Keeping one direction of a positive remainder for a linear rotor in an axial field

(a) A linear rotor has H = L² + V with V = 2 cos θ + 4 cos²θ, in units of its rotational constant. E₀ is its lowest energy with L_z = 2. Compare V with a solvable potential, then improve that bound by the Cauchy–Schwarz inequality.
(b) As in (a), with V = 2 cos θ + 6 cos²θ.
(c) As in (a), with V = 2 cos θ + 10 cos²θ.

Bounds are rounded outwards (lower ones down, upper ones up). Percentages come from the rounded numbers as printed.

(a) Writing ψ = f(θ) sin²θ e^(2iϕ) turns H into −∇² + V on f, where ∇²f = f″ + 5f′ cot θ, with weight sin⁵θ, and V gains the constant 6. With c = cos θ ∈ [−1, 1] and the constant 6 included, V = 4c² + 2c + 6.

Without V, H₀ has the levels n(n + 5), with φ = 1 at energy e₀ = 0 and a gap Δ = 6 above it. The remainder P = V − 23/4 is nonnegative,
  V − 23/4 = 4c² + 2c + 1/4 = 4(c + 1/4)² ≥ 0
and dropping it gives E₀ ≥ 23/4.

Keep instead P ≥ |Pφ⟩⟨Pφ|/⟨P⟩ and H₀ ≥ e₀ + Δ(1 − |φ⟩⟨φ|). Their sum exceeds e₀ by at least the lower eigenvalue δ of a 2 × 2 matrix on the span of φ and Pφ, with trace Δ + ⟨P²⟩/⟨P⟩ and determinant Δ⟨P⟩. Averaging over the normalized measure, ⟨cⁿ⁺²⟩/⟨cⁿ⟩ = (n + 1)/(n + 7) and odd moments vanish, so ⟨c²⟩ = 1/7 and ⟨c⁴⟩ = 1/21. Then
  ⟨P⟩ = ⟨4c² + 2c + 1/4⟩ = 4/7 + 1/4 = 23/28
  ⟨P²⟩ = ⟨16c⁴ + 16c³ + 6c² + c + 1/16⟩ = 16/21 + 6/7 + 1/16 = 565/336
  trace = 6 + (565/336)/(23/28) = 2221/276 and determinant = 69/14
so E₀ ≥ 23/4 + δ = 23/4 + 2221/552 − √((2221/552)² − 69/14) > 6.4179. From above, φ itself gives E₀ ≤ 23/4 + 23/28 = 46/7 < 6.5715.

Take f = 1 − c/4 − c²/4, so that f′ = (c/2 + 1/4) sin θ. With ⟨c⁶⟩ = 5/231 as well,
  norm = ⟨c⁴/16 + c³/8 − 7c²/16 − c/2 + 1⟩ = 1/336 − 1/16 + 1 = 79/84
  kinetic = ⟨−c⁴/4 − c³/4 + 3c²/16 + c/4 + 1/16⟩ = −1/84 + 3/112 + 1/16 = 13/168
  potential = ⟨c⁶/4 + 5c⁵/8 − 9c⁴/8 − 17c³/8 + 3c²/8 − c + 6⟩ = 5/924 − 3/56 + 3/56 + 6 = 5549/924
and E₀ ≤ (13/168 + 5549/924)/(79/84) = 11241/1738 < 6.4678.

So 6.4179 ≤ E₀ ≤ 6.4678, a gap of 0.74% of the height above the bottom of the well (6.72). Numerically (uncertified) E₀ ≈ 6.46649. On the same scale the lower bounds 5.7500 and 6.4179 miss it by 11% and 0.72%, and the upper bounds 6.5715 and 6.4678 by 1.6% and 0.019%. The projection recovers 93% of what dropping P lost.

(b) With c = cos θ ∈ [−1, 1] and the constant 6 included, V = 6c² + 2c + 6.

Without V, H₀ has the levels n(n + 5), with φ = 1 at energy e₀ = 0 and a gap Δ = 6 above it. The remainder P = V − 35/6 is nonnegative,
  V − 35/6 = 6c² + 2c + 1/6 = 6(c + 1/6)² ≥ 0
and dropping it gives E₀ ≥ 35/6.

Averaging over the normalized measure, ⟨cⁿ⁺²⟩/⟨cⁿ⟩ = (n + 1)/(n + 7) and odd moments vanish, so ⟨c²⟩ = 1/7 and ⟨c⁴⟩ = 1/21. Then
  ⟨P⟩ = ⟨6c² + 2c + 1/6⟩ = 6/7 + 1/6 = 43/42
  ⟨P²⟩ = ⟨36c⁴ + 24c³ + 6c² + 2c/3 + 1/36⟩ = 12/7 + 6/7 + 1/36 = 655/252
  trace = 6 + (655/252)/(43/42) = 2203/258 and determinant = 43/7
so E₀ ≥ 35/6 + δ = 35/6 + 2203/516 − √((2203/516)² − 43/7) > 6.626. From above, φ itself gives E₀ ≤ 35/6 + 43/42 = 48/7 < 6.858.

Take f = 1 − c/4 − c²/2, so that f′ = (c + 1/4) sin θ. With ⟨c⁶⟩ = 5/231 as well,
  norm = ⟨c⁴/4 + c³/4 − 15c²/16 − c/2 + 1⟩ = 1/84 − 15/112 + 1 = 295/336
  kinetic = ⟨−c⁴ − c³/2 + 15c²/16 + c/2 + 1/16⟩ = −1/21 + 15/112 + 1/16 = 25/168
  potential = ⟨3c⁶/2 + 2c⁵ − 29c⁴/8 − 27c³/8 − 5c²/8 − c + 6⟩ = 5/154 − 29/168 − 5/56 + 6 = 1333/231
and E₀ ≤ (25/168 + 1333/231)/(295/336) = 21878/3245 < 6.743.

So 6.626 ≤ E₀ ≤ 6.743, a gap of 1.7% of the height above the bottom of the well (6.89). Numerically (uncertified) E₀ ≈ 6.7255. On the same scale the lower bounds 5.833 and 6.626 miss it by 13% and 1.4%, and the upper bounds 6.858 and 6.743 by 1.9% and 0.25%. The projection recovers 89% of what dropping P lost.

(c) With c = cos θ ∈ [−1, 1] and the constant 6 included, V = 10c² + 2c + 6.

Without V, H₀ has the levels n(n + 5), with φ = 1 at energy e₀ = 0 and a gap Δ = 6 above it. The remainder P = V − 47/8 is nonnegative,
  V − 47/8 = 10c² + 2c + 1/8 = 10(c + 1/10)² + 1/40 ≥ 0
and dropping it gives E₀ ≥ 47/8.

Averaging over the normalized measure, ⟨cⁿ⁺²⟩/⟨cⁿ⟩ = (n + 1)/(n + 7) and odd moments vanish, so ⟨c²⟩ = 1/7 and ⟨c⁴⟩ = 1/21. Then
  ⟨P⟩ = ⟨10c² + 2c + 1/8⟩ = 10/7 + 1/8 = 87/56
  ⟨P²⟩ = ⟨100c⁴ + 40c³ + 13c²/2 + c/2 + 1/64⟩ = 100/21 + 13/14 + 1/64 = 7669/1344
  trace = 6 + (7669/1344)/(87/56) = 20197/2088 and determinant = 261/28
so E₀ ≥ 47/8 + δ = 47/8 + 20197/4176 − √((20197/4176)² − 261/28) > 6.9604. From above, φ itself gives E₀ ≤ 47/8 + 87/56 = 52/7 < 7.4286.

Take f = 1 − c/4 − c²/2, so that f′ = (c + 1/4) sin θ. With ⟨c⁶⟩ = 5/231 as well,
  norm = ⟨c⁴/4 + c³/4 − 15c²/16 − c/2 + 1⟩ = 1/84 − 15/112 + 1 = 295/336
  kinetic = ⟨−c⁴ − c³/2 + 15c²/16 + c/2 + 1/16⟩ = −1/21 + 15/112 + 1/16 = 25/168
  potential = ⟨5c⁶/2 + 3c⁵ − 59c⁴/8 − 43c³/8 + 27c²/8 − c + 6⟩ = 25/462 − 59/168 + 27/56 + 6 = 1905/308
and E₀ ≤ (25/168 + 1905/308)/(295/336) = 4682/649 < 7.2142.

So 6.9604 ≤ E₀ ≤ 7.2142, a gap of 3.5% of the height above the bottom of the well (7.31). Numerically (uncertified) E₀ ≈ 7.20776. On the same scale the lower bounds 5.8750 and 6.9604 miss it by 18% and 3.4%, and the upper bounds 7.4286 and 7.2142 by 3.0% and 0.088%. The projection recovers 81% of what dropping P lost.